Three-spin clusters in a Heisenberg magnet on a graph of six sites and nine bonds

Site i has spin sᵢ and spin vector Sᵢ (ħ = 1). Enclose the lowest eigenvalue E₀ of
  (a) H = S₁·S₂ + S₁·S₃ + 4S₁·S₄ + 2S₂·S₃ + 4S₂·S₄ + 4S₃·S₄ + 4S₄·S₅ + S₄·S₆ + S₅·S₆, with all spins 1/2
  (b) H = 2S₁·S₂ + 2S₁·S₃ + 5S₁·S₄ + 5S₂·S₃ + 2S₂·S₄ + 2S₃·S₄ + 5S₄·S₅ + 2S₄·S₆ + 6S₅·S₆, with all spins 1/2
  (c) H = 4S₁·S₂ + 4S₁·S₃ + 4S₁·S₄ + 4S₂·S₃ + 4S₂·S₄ + 4S₃·S₄ + S₄·S₅ + S₄·S₆ + 2S₅·S₆, with all spins 1/2
  (d) H = 2S₁·S₂ + 2S₁·S₃ + S₁·S₄ + 2S₂·S₃ + S₂·S₄ + S₃·S₄ + 3S₄·S₅ + 3S₄·S₆ + S₅·S₆, with all spins 1/2

Bounds are rounded outwards (lower ones down, upper ones up). Percentages come from the rounded numbers as printed.

(a) Giving each term its own lowest eigenvalue, E₀ ≥ −33/2. On the doublets of three spins ½, the swaps 2Sᵢ·Sⱼ + ½ act as reflections in mirrors 60° apart. So a cluster with couplings u, v, w has the levels −(u + v + w)/4 ± R/2, with R² = u² + v² + w² − uv − uw − vw, and a quartet at (u + v + w)/4. Split H into these parts:
  S₁·S₂ + (3/2)S₁·S₄ + (3/2)S₂·S₄ has R² = 1 + 9/4 + 9/4 − 3/2 − 3/2 − 9/4 = 1/4, minimum −5/4
  S₁·S₃ + S₁·S₄ + S₃·S₄ has R² = 1 + 1 + 1 − 1 − 1 − 1 = 0, minimum −3/4
  (3/2)S₁·S₄ + (3/2)S₄·S₅ has R² = 9/4 + 9/4 − 9/4 = 9/4, minimum −3/2
  2S₂·S₃ + 2S₂·S₄ + 2S₃·S₄ has R² = 4 + 4 + 4 − 4 − 4 − 4 = 0, minimum −3/2
  (1/2)S₂·S₄ + (1/2)S₄·S₅ has R² = 1/4 + 1/4 − 1/4 = 1/4, minimum −1/2
  S₃·S₄ + S₄·S₅ has R² = 1 + 1 − 1 = 1, minimum −1
  S₄·S₅ + S₄·S₆ + S₅·S₆ has R² = 0, minimum −3/4
The shared terms add up: 3/2 + 1 + 3/2 = 4 for S₁·S₄; 3/2 + 2 + 1/2 = 4 for S₂·S₄; 1 + 2 + 1 = 4 for S₃·S₄; 3/2 + 1/2 + 1 + 1 = 4 for S₄·S₅. So E₀ ≥ −29/4 = −7.25.

For an upper bound, take 3a − 2b, where a = (1,4)(2,3)(5,6), b = (1,6)(2,3)(4,5) are products of singlets (↑↓ − ↓↑)/√2. Between two of them, Sᵢ·Sⱼ is −3/4 or 3/4 times the overlap if their bonds link i to j in an odd or even number of steps, and otherwise 0. So
  ⟨a|H|a⟩ = (3/4)(−4 − 2 − 1) = −21/4
  ⟨a|b⟩ = −1/2, ⟨a|H|b⟩ = (−3/8)(−4 − 2 − 4 + 1 − 1) = 15/4
  ⟨b|H|b⟩ = (3/4)(−2 − 4) = −9/2
and ⟨H⟩ = [9·(−21/4) − 12·(15/4) + 4·(−9/2)]/[9 − 12·(−1/2) + 4] = −441/76 ≤ −5.8026.

Hence −7.25 ≤ E₀ ≤ −5.8026, a gap of 25% of the trial energy's depth below the spectrum's mean (at 0). Numerically (uncertified) E₀ ≈ −5.8028, so the lower bound has over 99% of the slack.

(b) Term by term, E₀ ≥ −93/4. Split H into these parts:
  S₂·S₃ ≥ −3/4
  2S₁·S₂ + 2S₁·S₃ + 2S₂·S₃ has R² = 0, minimum −3/2
  5S₁·S₄ + (5/3)S₄·S₅ has R² = 25 + 25/9 − 25/3 = 175/9, minimum −5/3 − 5√7/6
  2S₂·S₃ + 2S₂·S₄ + 2S₃·S₄ has R² = 0, minimum −3/2
  (10/3)S₄·S₅ + 2S₄·S₆ + 6S₅·S₆ has R² = 100/9 + 4 + 36 − 20/3 − 20 − 12 = 112/9, minimum −17/6 − 2√7/3
Here 1 + 2 + 2 = 5 for S₂·S₃; 5/3 + 10/3 = 5 for S₄·S₅. So E₀ ≥ −33/4 − 3√7/2 ≥ −12.2187.

For an upper bound, take 4a − b, where a = (1,4)(2,3)(5,6), b = (1,6)(2,3)(4,5). So
  ⟨a|H|a⟩ = (3/4)(−5 − 5 − 6) = −12
  ⟨a|b⟩ = −1/2, ⟨a|H|b⟩ = (−3/8)(−5 − 5 − 5 + 2 − 6) = 57/8
  ⟨b|H|b⟩ = (3/4)(−5 − 5) = −15/2
and ⟨H⟩ = [16·(−12) − 8·(57/8) − 15/2]/[16 − 8·(−1/2) + 1] = −171/14 ≤ −12.2142.

Hence −12.2187 ≤ E₀ ≤ −12.2142, a gap of 0.037% of the trial energy's depth below the spectrum's mean (at 0). Numerically E₀ ≈ −12.21863, so the upper bound has all of the slack, but for rounding.

(c) Term by term, E₀ ≥ −21. Split H into these parts:
  S₅·S₆ ≥ −3/4
  2S₁·S₂ + 2S₁·S₃ + 2S₂·S₃ has R² = 0, minimum −3/2
  2S₁·S₂ + 2S₁·S₄ + 2S₂·S₄ has R² = 0, minimum −3/2
  2S₁·S₃ + 2S₁·S₄ + 2S₃·S₄ has R² = 0, minimum −3/2
  2S₂·S₃ + 2S₂·S₄ + 2S₃·S₄ has R² = 0, minimum −3/2
  S₄·S₅ + S₄·S₆ + S₅·S₆ has R² = 0, minimum −3/4
Here 1 + 1 = 2 for S₅·S₆; 2 + 2 = 4 for S₁·S₂, S₁·S₃, S₂·S₃, S₁·S₄, S₂·S₄, S₃·S₄. So E₀ ≥ −15/2 = −7.5.

For an upper bound, take the state with
  the singlets S₁·S₃ = S₂·S₄ = S₅·S₆ = −3/4
A bond between separate factors of the state gives ⟨Sᵢᶻ⟩⟨Sⱼᶻ⟩. This gives ⟨H⟩ = 4·(−3/4) + 4·(−3/4) + 2·(−3/4) = −15/2 = −7.5. The bounds meet, so E₀ = −15/2 = −7.5.

(d) Term by term, E₀ ≥ −12. Split H into these parts:
  (3/2)S₁·S₂ + (3/2)S₁·S₃ + (3/2)S₂·S₃ has R² = 9/4 + 9/4 + 9/4 − 9/4 − 9/4 − 9/4 = 0, minimum −9/8
  (1/2)S₁·S₂ + (1/2)S₁·S₄ + (1/2)S₂·S₄ has R² = 1/4 + 1/4 + 1/4 − 1/4 − 1/4 − 1/4 = 0, minimum −3/8
  (1/2)S₁·S₃ + (1/2)S₁·S₄ + (1/2)S₃·S₄ has R² = 0, minimum −3/8
  (1/2)S₂·S₃ + (1/2)S₂·S₄ + (1/2)S₃·S₄ has R² = 0, minimum −3/8
  3S₄·S₅ + 3S₄·S₆ + S₅·S₆ has R² = 9 + 9 + 1 − 9 − 3 − 3 = 4, minimum −11/4
Here 3/2 + 1/2 = 2 for S₁·S₂, S₁·S₃, S₂·S₃; 1/2 + 1/2 = 1 for S₁·S₄, S₂·S₄, S₃·S₄. So E₀ ≥ −5.

For an upper bound, take the state with
  S₅ + S₆ (spin 1) and S₄ coupled to spin 1/2 up, with scalar product −1 and ⟨S₄ᶻ⟩ = −1/6, ⟨S₅ᶻ⟩ = ⟨S₆ᶻ⟩ = 1/3
  the singlet S₁·S₃ = −3/4
  S₂ᶻ = 1/2
In a group of sites at its largest spin p, Sᵢ acts as sᵢ/p times the group's spin, and an inner bond gives sᵢsⱼ. The moments follow from a rule: if spins p and q are coupled to total spin S with Sᶻ = S, the first has the mean z component [S(S+1) + p(p+1) − q(q+1)]/(2S + 2). This gives ⟨H⟩ = 2·(−3/4) + (1/2)·(−1/6) + 3·(−1/2) + 3·(−1/2) + 1/4 = −13/3 ≤ −4.3333.

Hence −5 ≤ E₀ ≤ −4.3333, a gap of 15% of the trial energy's depth below the spectrum's mean (at 0). Numerically E₀ ≈ −4.3860, so the lower bound has 92% of the slack.